Intermediate Hamiltonians for a donor with a Gaussian central cell

In the continuum in three dimensions, H = −½∇² + V(r) in atomic units, with V(r) = −1/r − 2e^(−0.25r²). Bound the lowest level E with ℓ = 0 and with ℓ = 1, by splitting off a solvable Coulomb Hamiltonian H₀ and projecting the rest on N functions. Errors, in brackets, are relative to the binding energy.

Bounds are rounded outwards (lower ones down, upper ones up), and the Sturmians' κ and Z in the safe direction. Errors come from the printed numbers.

Write H = H₀ + W with W > 0. By Cauchy–Schwarz, W ≥ Σ|i⟩(B⁻¹)ᵢⱼ⟨j| for any N functions, where Bᵢⱼ = ⟨i|1/W|j⟩. Bazley takes H₀'s lowest eigenstates, so the levels are bounded below by those of an N×N matrix, but capped at the first level of H₀ that is left out. Ritz's upper bound uses ⟨i|W|j⟩ in place of B⁻¹. Integrals and eigenvalues are enclosed in interval arithmetic, and errors are measured from the middle of a validated node count's interval. The tables give that matrix's lowest eigenvalue, the cap, and the resulting bounds.

For ℓ = 0, −1.9254825 < E < −1.9254824, and the next level is between −0.4187 and −0.4186. The base potential −2.8/r leaves W = 1.8/r − 2e^(−0.25r²). H₀'s levels begin −3.92, −0.98 and −98/225, and its first two reduced radial functions are r e^(−14r/5) and (1 − 7r/5)r e^(−7r/5). In the first, ⟨1/W⟩ ≈ 1.46441, whose inverse 0.682869 replaces ⟨W⟩ ≈ 3.21135. For N = 2, with normalized functions, B ≈ [[1.464409, −1.628801], [−1.628801, 6.446484]] and B⁻¹ ≈ [[0.949787, 0.239978], [0.239978, 0.215757]].
N | matrix's lowest | cap | lower | Ritz | lower, next level
1 | −3.237 | −0.98 | −3.24 (68%) | −0.70 (64%) | −0.980 (134%)
2 | −2.996 | −98/225 | −3.00 (56%) | −1.51 (22%) | −0.739 (77%)
3 | −2.954 | −0.245 | −2.96 (54%) | −1.58 (18%) | −0.736 (76%)
4 | −2.937 | −0.1568 | −2.94 (53%) | −1.60 (17%) | −0.735 (76%)
6 | −2.924 | −0.08 | −2.93 (52%) | −1.62 (16%) | −0.735 (76%)

The deeper base −13/r, tuned for N = 6, has the levels −84.5, −169/8 and −169/18. In its lowest state, ⟨1/W⟩ ≈ 0.00986719, whose inverse 101.346 replaces ⟨W⟩ ≈ 154.009. For N = 2, with normalized functions, B ≈ [[0.009867188, −0.003832229], [−0.003832229, 0.04189075]] and B⁻¹ ≈ [[105.079, 9.61283], [9.61283, 24.7510]].
N | matrix's lowest | cap | lower | Ritz | lower, next level
1 | 16.85 | −169/8 | −21.2 (1000%) | 69.6 (3710%) | −21.2 (4960%)
2 | −0.714 | −169/18 | −9.39 (388%) | 0.52 (127%) | −9.39 (2140%)
3 | −1.9485 | −169/32 | −5.29 (175%) | −1.77 (8.1%) | −5.29 (1160%)
4 | −1.9910 | −3.38 | −3.38 (76%) | −1.888 (1.9%) | −3.38 (707%)
6 | −1.9910 | −169/98 | −1.991 (3.4%) | −1.888 (1.9%) | −1.73 (313%)
The cap sets the lower bound on E at N = 1, 2, 3 and 4.

Bound Coulomb states are not complete, but the Sturmians Sₙ, which are r e^(−κr) times Laguerre polynomials orthonormal in the weight 1/r, are. With a base −Z/r, they make H₀ + ½κ² diagonal, with entries κ(n + 1) − Z for n = 0, 1, …. Projecting W on Sₙ/r then proves E ≥ −½κ² if that diagonal plus B⁻¹ is positive, and no omitted entry is negative. Any Z ≥ 2.8 keeps W positive, and Z is taken about as large as the omitted entries allow. The Ritz column uses its own κ, at which −½κ² is its result. For N = 1, κ = 1.9688 and Z = 3.9 give the entries −1.9312 and 0.0376, and B⁻¹ ≈ 1.931284 lifts the first to 0.000084. For N = 2, κ = 1.96303 and Z = 5.8 give the entries −3.83697, −1.87394 and 0.08909. Then B ≈ [[0.25724732, −0.029195252], [−0.029195252, 0.28104152]], and the sum [[0.096717, 0.40864], [0.40864, 1.7267]] has determinant 0.000015.
N | κ | Z | lower | Sturmian Ritz | time
1 | 1.9688 | 3.9 | −1.939 (0.70%) | −1.77 (8.1%) | 70 ms
2 | 1.96303 | 5.8 | −1.9268 (0.068%) | −1.9190 (0.34%) | 0.2 s
3 | 1.962483 | 7.8 | −1.92567 (0.0097%) | −1.9238 (0.087%) | 0.4 s
4 | 1.9623932 | 9.8 | −1.925494 (0.00060%) | −1.92499 (0.026%) | 0.6 s
From below, one Sturmian beats the best result with six bound states.

For ℓ = 1, −0.7240876 < E < −0.7240875, and the next level is between −0.1017 and −0.1016. With the base −2.8/r, H₀'s levels begin −0.98, −98/225 and −0.245, and its first two reduced radial functions are r²e^(−7r/5) and (1 − 7r/15)r²e^(−14r/15). In the first, ⟨1/W⟩ ≈ 7.209726, whose inverse 0.138702 replaces ⟨W⟩ ≈ 0.281532. For N = 2, with normalized functions, B ≈ [[7.20973, 1.45570], [1.45570, 3.40432]] and B⁻¹ ≈ [[0.151808, −0.0649137], [−0.0649137, 0.321502]].
N | matrix's lowest | cap | lower | Ritz | lower, next level
1 | −0.8413 | −98/225 | −0.842 (16%) | −0.698 (3.6%) | −0.436 (329%)
2 | −0.83404 | −0.245 | −0.835 (15%) | −0.698 (3.6%) | −0.245 (141%)
3 | −0.8319 | −0.1568 | −0.832 (15%) | −0.698 (3.6%) | −0.157 (54%)
4 | −0.8311 | −49/450 | −0.832 (15%) | −0.698 (3.6%) | −0.115 (13%)
6 | −0.8304 | −49/800 | −0.831 (15%) | −0.698 (3.6%) | −0.115 (13%)

The deeper base −9.6/r, tuned for N = 6, has the levels −11.52, −5.12 and −2.88. In its lowest state, ⟨1/W⟩ ≈ 0.0694003, whose inverse 14.4092 replaces ⟨W⟩ ≈ 18.7913. For N = 2, with normalized functions, B ≈ [[0.0694003, −0.0275536], [−0.0275536, 0.185155]] and B⁻¹ ≈ [[15.3139, 2.27893], [2.27893, 5.74002]].
N | matrix's lowest | cap | lower | Ritz | lower, next level
1 | 2.889 | −5.12 | −5.12 (607%) | 7.28 (1110%) | −5.12 (4940%)
2 | −0.5701 | −2.88 | −2.88 (298%) | −0.431 (40%) | −2.88 (2730%)
3 | −0.724879 | −1.8432 | −1.85 (155%) | −0.7218 (0.32%) | −1.85 (1720%)
4 | −0.724958 | −1.28 | −1.280 (77%) | −0.7218 (0.32%) | −1.28 (1160%)
6 | −0.725057 | −0.72 | −0.72506 (0.13%) | −0.7226 (0.21%) | −0.720 (608%)
The cap sets the lower bound on E at N = 1, 2, 3 and 4.

With Sturmians, the entries are κ(n + 2) − Z. For N = 1, κ = 1.225 and Z = 3.67 give the entries −1.22 and 0.005, and B⁻¹ ≈ 1.22163 lifts the first to 0.0016. For N = 2, κ = 1.2087 and Z = 4.8 give the entries −2.3826, −1.1739 and 0.0348. Then B ≈ [[0.41796254, 0.029724906], [0.029724906, 0.33985545]], and the sum [[0.0249344, −0.210571], [−0.210571, 1.78694]] has determinant 0.00022.
N | κ | Z | lower | Sturmian Ritz | time
1 | 1.225 | 3.67 | −0.751 (3.7%) | −0.680 (6.1%) | 0.1 s
2 | 1.2087 | 4.8 | −0.7305 (0.89%) | −0.705 (2.6%) | 0.3 s
3 | 1.20425 | 6 | −0.7252 (0.15%) | −0.712 (1.7%) | 0.5 s
4 | 1.20358 | 7.2 | −0.72431 (0.031%) | −0.7215 (0.36%) | 0.7 s
6 | 1.20344 | 9.6 | −0.724134 (0.0064%) | −0.72382 (0.037%) | 1.3 s
From below, four Sturmians beat the best result with six bound states.